Young-diagram inequalities for an SU(3) strip with four sites and one hexagon per cell

For each n ∈ ℤ, the sites aₙ, bₙ, cₙ and dₙ have three states (colours), P swaps two sites, and

H = Σₙ [P(aₙ, bₙ) + P(aₙ, cₙ) + P(dₙ, bₙ₊₁) + P(bₙ, aₙ₊₁) + P(cₙ, dₙ)].

Bound the ground-state energy per cell, e, in exact rationals.

Bounds and percentage ranges are rounded outwards (lower ends down, upper ends up), but values after ≈ are rounded to the nearest. The gap and percentages come from the printed bounds.

Averaged over n, let x = ⟨P(aₙ, bₙ)⟩, y = ⟨P(aₙ, cₙ) + P(dₙ, bₙ₊₁)⟩/2, z = ⟨P(bₙ, aₙ₊₁)⟩ and u = ⟨P(cₙ, dₙ)⟩, so that e = x + 2y + z + u. A block here is two groups of sites, with one coupling inside each and one between them. The sum P(A) of all swaps in a group equals Σ(column − row) over the boxes of its Young diagram, which has at most three rows and is written by row lengths. The swaps across are P(A; B) = P(A ∪ B) − P(A) − P(B), and α⊗β → γ gives the diagrams of A, B and A ∪ B. A block's lowest level, averaged over its images under the lattice's symmetries, is a linear inequality on the means, and a linear program combines these.

Single bonds give x ≥ −1, y ≥ −1, z ≥ −1 and u ≥ −1, so e ≥ −1 − 2 − 1 − 1 = −5. Such blocks of three gain nothing in x, y, z and u alone.

Blocks of four sites:
- P(b₁, b₂, c₂; a₂) is least for [21]⊗[1] → [211], at −2 − 0 = −2, so x + y + z ≥ −2 (the last optimum had −3).
Then e = (x + y + z) + y + u ≥ −2 − 1 − 1 = −4. An optimal point is x = −1, y = −1, z = 0, u = −1. Such blocks of five or six gain nothing in x, y, z and u alone.

Bring in the uncoupled p = ⟨P(aₙ, dₙ) + P(cₙ, bₙ₊₁)⟩/2, which must cancel in the end:
- P(b₁, b₂, c₂, d₂; a₂) is least for [22]⊗[1] → [221], at −2 − 0 = −2, tied with [31]⊗[1] → [311], so x + y + z + p ≥ −2.
- 2P(a₁, d₁; c₁) − P(a₁, d₁) is least for [11]⊗[1] → [111], at 2(−3 + 1) − (−1) = −3, tied with [2]⊗[1] → [21], so 2y + 2u − p ≥ −3.
Then e = (1/2)(x + y + z) + (1/2)(x + y + z + p) + (1/2)(2y + 2u − p) ≥ −1 − 1 − 3/2 = −7/2 = −3.5. An optimal point is x = −1, y = −1/2, z = −1/2, u = −1, p = 0.

All two-group blocks of up to six among seven consecutive sites (ordered a₁, b₁, c₁, d₁, a₂, …), with 15 unknowns, give e ≥ −542/155 ≈ −3.4968 from 11 inequalities, a separate certificate that is not printed. The uncoupled p was picked with hindsight, by trying subsets of the means in this program's certificate.

From above, take products of antisymmetrized blocks. A swap is −1 inside one, and between blocks its mean is the chance of equal colours. Periods of 1, 2 and 3 cells were searched.
- Single sites, repeated every cell: give colour 1 to a₁, d₁ and colour 2 to b₁, c₁. Then x = 0, y = 0, z = 0 and u = 0, so e ≤ 0.
- Pairs, repeated every three cells: antisymmetrize a₁b₁ in colours {1, 2}, c₁d₁ in colours {1, 3}, b₂a₃ in colours {1, 2}, c₂d₂ in colours {1, 2} and c₃d₃ in colours {1, 3}; give colour 3 to a₂, b₃. Then x = (−1 + 2×0)/3 = −1/3, y = (4×1/4 + 2×0)/6 = 1/6, z = (2×0 − 1)/3 = −1/3 and u = −1, so e ≤ −4/3 ≈ −1.3333.
- Up to three sites, repeated every three cells: antisymmetrize a₁b₁c₁ in a singlet, d₁a₂b₂ in a singlet, c₂d₂b₃ in a singlet and a₃c₃d₃ in a singlet. Then x = (−2×1 + 1/3)/3 = −5/9, y = (−4×1 + 2×1/3)/6 = −5/9, z = 1/3 and u = (1/3 − 2×1)/3 = −5/9, so e ≤ −17/9 ≈ −1.8889.

Numerically, weighted clusters of 9 sites certify e ≥ −3.136 (0.3 s for the best cluster tried), and a matrix-product state of bond dimension 32 certifies e ≤ −2.805 (4 s). The gap between the rational bounds −542/155 (from all two-group blocks) and −17/9 is 1.608, about 36% of the best upper bound's depth below the infinite-temperature energy of 5/3. By the numerical bounds, the rational lower bound's own error is 22 to 44% of that gap.

The matrix-product state has x = −0.582, y = −0.546, z = −0.303, u = −0.829 and p = −0.016 (uncertified). Its excess over −7/2, which includes its own error, is the sum of each inequality's slack times its multiplier:

inequality | slack | multiplier | product
x + y + z ≥ −2 | 0.569 | 1/2 | 0.285
x + y + z + p ≥ −2 | 0.553 | 1/2 | 0.277
2y + 2u − p ≥ −3 | 0.266 | 1/2 | 0.133

These products, from the rounded means, add up to 0.695.